A moment bootstrap for the Hubbard model on the Tasaki square lattice at n = 1

Spin-½ electrons move on an infinite two-dimensional lattice with sites A, B and C in each cell. Each cell's bonds, with the far end's cell offset in brackets, are of two types:
  α (base): A–A(1,0), A–A(0,1), with t = 1
  β (teeth): A–B, A–C, B–A(1,0), C–A(0,1), with t = 0.7
Coordination numbers are 8 for A, and 2 for B and C.

  H = −Σ_bonds t T_ij + Σ_sites U d_i,

with T_ij = Σ_σ (c†_iσ c_jσ + h.c.), n_i = n_i↑ + n_i↓ and d_i = n_i↑ n_i↓. Here U = 4. There is n = 1 electron per site, and e is the ground-state energy per site. Which families of operators raise the lower bound on e most?

Bounds on e are rounded outwards (lower ones down, upper ones up). Gaps and percentages come from the rounded bounds.

For any operators O_a, the matrix ⟨O_a† O_b⟩ is positive semidefinite. The expectation values (moments) of a ground state averaged over the symmetries of H obey this. So the least energy of all symmetric moments that do, and that have the given density, is a lower bound, which a sum of squares certifies. Sites are named by position, so B10 is site B of cell (1,0). The equations of motion
  [c↑(A11), H] = −[c↑(A01) + c↑(A10) + c↑(A12) + c↑(A21)] − 0.7 [c↑(B01) + c↑(C10) + c↑(B11) + c↑(C11)] + 4 n↓(A11) c↑(A11),
  [c↑(B00), H] = −0.7 [c↑(A00) + c↑(A10)] + 4 n↓(B00) c↑(B00)
suggest which O to try.

Positive density matrices on single bonds, kept throughout, give e ≥ −2.3527. At that optimum the amplitudes g = ⟨c†_i↑ c_j↑⟩ around site A have Σg² = 8 × 0.4772² ≈ 1.822, above Pauli's limit ⟨n↑⟩(1 − ⟨n↑⟩) = 0.500 × 0.500 ≈ 0.250. Operators are taken from windows: those of radius 0 to 3, counted in bonds, around the site B00 hold 1, 3, 15 and 41 sites. Taking as O every c_i and c†_i in the largest window gives −1.0341. That optimum has Σg² = 4 × 0.150² + 4 × 0.190² ≈ 0.234. The site is empty, spin up, spin down or doubly occupied with probabilities 0.0188, 0.4812, 0.4812 and 0.0188, for which Cauchy–Schwarz allows 0.4812(√0.0188 + √0.0188)² ≈ 0.036, so no state has these moments. Adding b_iσ = (2n_i,−σ − 1)c_iσ gives −0.6880. With windows of radius 0, 1, 2 and 3 this bound is −2.3527, −1.3467, −0.7171 and −0.6880.

Upper bounds come from trial states. Uncorrelated sites, filled at random so as to minimize just the on-site terms, have energy 0. A Hartree–Fock state (local spins up to 0.45, a net spin of 0.25 per site) gives e ≤ −0.4578. Separate strips holding 5/6 of the bonds, in matrix-product states of bond dimension 120, give e ≤ −0.4441. A gap is the distance from a lower bound to −0.4578, relative to the energy 0.4578 gained over the uncorrelated sites.

Each round now tries every remaining family and keeps the best. One-site operators fill the window of radius 2, and the others that of radius 1, which has 3 bonds. Here a pair i, j is a bond; a triple i, j, k is any three connected sites; ñ_i = n_i − 1; S is the spin. Adjoints and all spin components are included. The 3-site ρ is the density matrix of the sites A00 B00 A10. A ground state also has ⟨[H, O]⟩ = 0, which is tried for number-conserving O of low degree whose equation needs no new moments. Each entry is the rise of the rounded lower bound, in percent of the distance 0.2302 from −0.6880 to the upper bound, and 0 stands for anything under 0.05.
family | new moments at first | round 1 | round 2 | round 3 | round 4 | round 5 | round 6
{n_i, n_i², S_i, c†_i c_j} | 110 | 0 | 0.5 | 0.4 | 0.3 | 0 | 0
{c_i c_i, c_i c_j} | 33 | 0 | 0 | 0 | 0 | 0 | 0
ñ_i c_j | 144 | 0.6 | 1.5 | 1.1 | 0.8 | 0.8 | kept
S_i c_j | 145 | 20.0 | kept | kept | kept | kept | kept
c†_i c_j c_j | 147 | 0.2 | 1.4 | 1.0 | 1.0 | 0.4 | 1.3
S_i S_j | 2 | 0 | 0 | 0 | 0 | 0 | 0
ñ_i ñ_j | 2 | 0 | 0 | 0 | 0 | 0 | 0
{c†_i b_j, b†_i b_j} | 26 | 0 | 0 | 0.3 | 0.2 | 0 | 0
S_i b_j | 145 | 5.9 | 3.3 | kept | kept | kept | kept
ñ_i b_j | 144 | 1.7 | 0.2 | 0.7 | 0.5 | 0.2 | 0.2
c†_i c_j c_k | 151 | 0.3 | 1.5 | 1.4 | 1.3 | 0.4 | 0.3
ñ_i ñ_j c_k | 87 | 0 | 0 | 0.1 | 0.1 | 0.1 | 0.1
3-site ρ | 42 | 3.1 | 1.5 | 1.7 | 1.8 | kept | kept
⟨[H, O]⟩ = 0 | 0 | 0.2 | 1.9 | 2.4 | kept | kept | kept
Once S_i c_j is in, the gain from ⟨[H, O]⟩ = 0 grows from 0.2% to 1.9%. Once S_i c_j is in, the gain from c†_i c_j c_j grows from 0.2% to 1.4%.

In the ladder each row adds to those above it. The last columns are some uncertified means at one optimum. Sums and limits use their unrounded values.
added | moments | largest matrix | seconds for this solve alone | lower bound | gap | d_i on B and C | T_ij on α | T_ij on β | S_i·S_j on α | S_i·S_j on β | Σg² | its Cauchy–Schwarz limit
bonds only | 22 | 4 | <0.1 | −2.3527 | 414% | 0.175 | 1.909 | 1.909 | −0.487 | −0.487 | 1.822 | 0.228
c_i | 65 | 41 | <0.1 | −1.0341 | 126% | 0.019 | 0.600 | 0.760 | −0.663 | −0.722 | 0.234 | 0.036
b_i | 169 | 82 | 0.3 | −0.6880 | 50% | 0.040 | 0.556 | 0.640 | −0.288 | −0.461 | 0.180 | 0.197
S_i c_j | 314 | 88 | 0.4 | −0.6419 | 40% | 0.048 | 0.572 | 0.601 | −0.033 | −0.250 | 0.172 | 0.196
S_i b_j | 451 | 94 | 0.4 | −0.6343 | 39% | 0.050 | 0.576 | 0.605 | −0.036 | −0.230 | 0.174 | 0.203
⟨[H, O]⟩ = 0 | 451 | 94 | 0.5 | −0.6287 | 37% | 0.052 | 0.546 | 0.619 | −0.033 | −0.236 | 0.170 | 0.201
3-site ρ | 475 | 94 | 0.5 | −0.6246 | 36% | 0.049 | 0.554 | 0.601 | −0.036 | −0.229 | 0.167 | 0.200
ñ_i c_j | 611 | 100 | 0.9 | −0.6227 | 36% | 0.051 | 0.551 | 0.605 | −0.031 | −0.224 | 0.168 | 0.200
c†_i c_j c_j | 747 | 106 | 1 | −0.6197 | 35% | 0.051 | 0.558 | 0.602 | −0.027 | −0.219 | 0.168 | 0.201
all the others at once | 1294 | 121 | 4 | −0.6176 | 35% | 0.052 | 0.558 | 0.601 | −0.031 | −0.217 | 0.168 | 0.202
A spin with eight neighbours has Σ_j S_i·S_j ≥ −2.5. In the row 'b_i', site A holds a spin with probability 0.730, which allows −1.825, yet the sum is −2.995. The later rows respect this to 0.01 at that site.

From the bound −0.6197 after round 6, leaving out c_i costs 0.4194; b_i costs 0.1310; S_i c_j costs 0.0419; ⟨[H, O]⟩ = 0 costs 0.0087; S_i b_j costs 0.0054; ñ_i c_j costs 0.0040; c†_i c_j c_j costs 0.0030; 3-site ρ costs 0.0018.

The gap 0.1598 of the best bound splits among the terms of H by the difference of their uncertified means:
term | coefficient per site | mean in the bound | in the best trial state | part of the gap
d_i on A | 4/3 | 0.132 | 0.185 | 0.071
d_i on B and C | 8/3 | 0.052 | 0.049 | −0.008
T_ij on α bonds | −2/3 | 0.558 | 0.588 | −0.020
T_ij on β bonds | −14/15 | 0.601 | 0.476 | 0.117

Result: −0.6176 ≤ e ≤ −0.4578, a gap of 35%.